The monomer–dimer gas on a two-dimensional net with coordination 7

The infinite net has sites A and B in each cell (r₁,r₂). The bonds are A–A(0,1), A–B, A–B(1,0), A–B(0,−1), A–B(0,1), A–B(1,−1), B–B(0,1) and their translates, where a bare letter means cell 0. Dimers cover bonds, no two sharing a site, with activity z = 1/2. Bound the pressure p = lim (ln Z)/N per site.

Bounds are rounded outwards (lower ones down, upper ones up). Gaps and percentages come from the printed numbers.

By Heilmann–Lieb the matching polynomial's roots are real, with squares x ≤ 4(7 − 1) = 24. So p is the mean of g(x) = ½ ln(1 + (1/2)x), whose derivatives alternate in sign. By Godsil, ⟨xᵏ⟩ counts closed walks of length 2k on the tree of self-avoiding paths.

From any site, the paths of 1, 2, … steps number 7, 42, 234, 1262, 6708, and the closed walks of 2, 4, … steps 7, 7² + 7×6 = 91, 7³ + 2×7×42 + 7×6² + 234 = 1417, then 24039 and 428627.
With six rings of 3 bonds per cell, the mean first departs from that on the tree of all non-reversing paths at k = 3: 1435 − 6×6/2 = 1417.

For k = 0, 1, …, the moments mₖ = ⟨xᵏ⟩ begin 1, 7, 91, 1417, 24039, 428627, 7894633, 148758659. The means of (24 − x)xᵏ begin 17, 77, 767, 9969, 148309, 2392415.

A Gauss, Radau or Lobatto rule replaces the spectrum by a few weighted nodes with the same moments up to order K, fixing none, one or both ends of x's range as nodes. The others are the roots of a polynomial that is orthogonal under the weight which vanishes at those ends. The rule integrates a Hermite interpolant of g, whose remainder has one sign, so rules with a node at 0 give lower bounds and the others upper bounds.
K = 1: Lobatto gives (17/24) g(0) + (7/24) g(24), so p ≥ 0.374.
   Gauss gives g(7), so p ≤ 0.753.
K = 2: Radau gives (6/13) g(0) + (7/13) g(13), so p ≥ 0.542.
   Radau gives (289/331) g(77/17) + (42/331) g(24) ≈ 0.517 + 0.163, so p ≤ 0.680.
K = 3: Lobatto gives 0.3862 g(0) + 0.55062 g(767/77) + (273/4324) g(24) ≈ 0 + 0.492 + 0.081, so p ≥ 0.573.
   Gauss, from the roots of 7x² − 130x + 273, gives 0.6663 g((65 − √2314)/7) + 0.3337 g((65 + √2314)/7) ≈ 0.264 + 0.368, so p ≤ 0.632.
K = 4: Radau, from the roots of 819x² − 19663x + 89830, gives 0.2974 g(0) + 0.4735 g(6.137) + 0.2291 g(17.87) ≈ 0 + 0.332 + 0.263, so p ≥ 0.595.
   Radau, from the roots of 3555x² − 55207x + 89662, gives 0.5932 g(1.843) + 0.3739 g(13.69) + 0.03289 g(24) ≈ 0.194 + 0.385 + 0.042, so p ≤ 0.621.
K = 5: Lobatto, from the roots of 254x² − 5345x + 20357, gives 0.2647 g(0) + 0.4468 g(4.994) + 0.2711 g(16.05) + 0.01739 g(24) ≈ 0 + 0.280 + 0.298 + 0.022, so p ≥ 0.600.
   Gauss, from the roots of 13359x³ − 393240x² + 2811860x − 2827883, gives 0.48515 g(1.198) + 0.34668 g(9.354) + 0.16817 g(18.88) ≈ 0.1139 + 0.3010 + 0.1972, so p ≤ 0.613.

Gaps are relative to the last row's midpoint, p ≈ 0.607, and K = 9 is skipped.
K | p ≥ | p ≤ | gap/p
6 | 0.6043 | 0.6100 | 0.94%
7 | 0.6053 | 0.6081 | 0.46%
8 | 0.6062 | 0.6077 | 0.25%
10 | 0.60673 | 0.60707 | 0.056%
These rules and 10 exact moments took 1 s. The Mayer series begins 7/4 − 91/16 + 1417/48 − 24039/128 ≈ −162.2, with growing terms. Over a range of z, K = 8 gives:
z | p ≥ | p ≤
1/8 | 0.269845 | 0.269854
1/4 | 0.41794 | 0.41810
1/2 | 0.6062 | 0.6077
1 | 0.8291 | 0.8357
2 | 1.077 | 1.099
5 | 1.430 | 1.490

The covered share of the sites is ρ = ⟨zx/(1 + zx)⟩. Its derivatives in x alternate too, and the rules without the top node are Padé approximants. These are the first few.
ρ ≤ 7z/(1 + 7z) ≤ 0.7778
ρ ≥ 7z/(1 + 13z) ≥ 0.4666
ρ ≤ (49z + 273z²)/(7 + 130z + 273z²) ≤ 0.6614
ρ ≥ (5733z + 63112z²)/(819 + 19663z + 89830z²) ≥ 0.5631
ρ ≤ (93513z + 1537011z² + 2827883z³)/(13359 + 393240z + 2811860z² + 2827883z³) ≤ 0.6195
K = 10 gives 0.5992 ≤ ρ ≤ 0.6014. The Bethe approximation, which ignores rings, gives p ≈ 0.6089, and that lies 0.30% of p above the upper bound. As z → ∞, the upper rule for ½⟨ln x⟩ puts the entropy of close-packed dimers at most 0.6045 per site, where the Brègman–Kahn–Lovász bound ln(7!)/14 is 0.6090.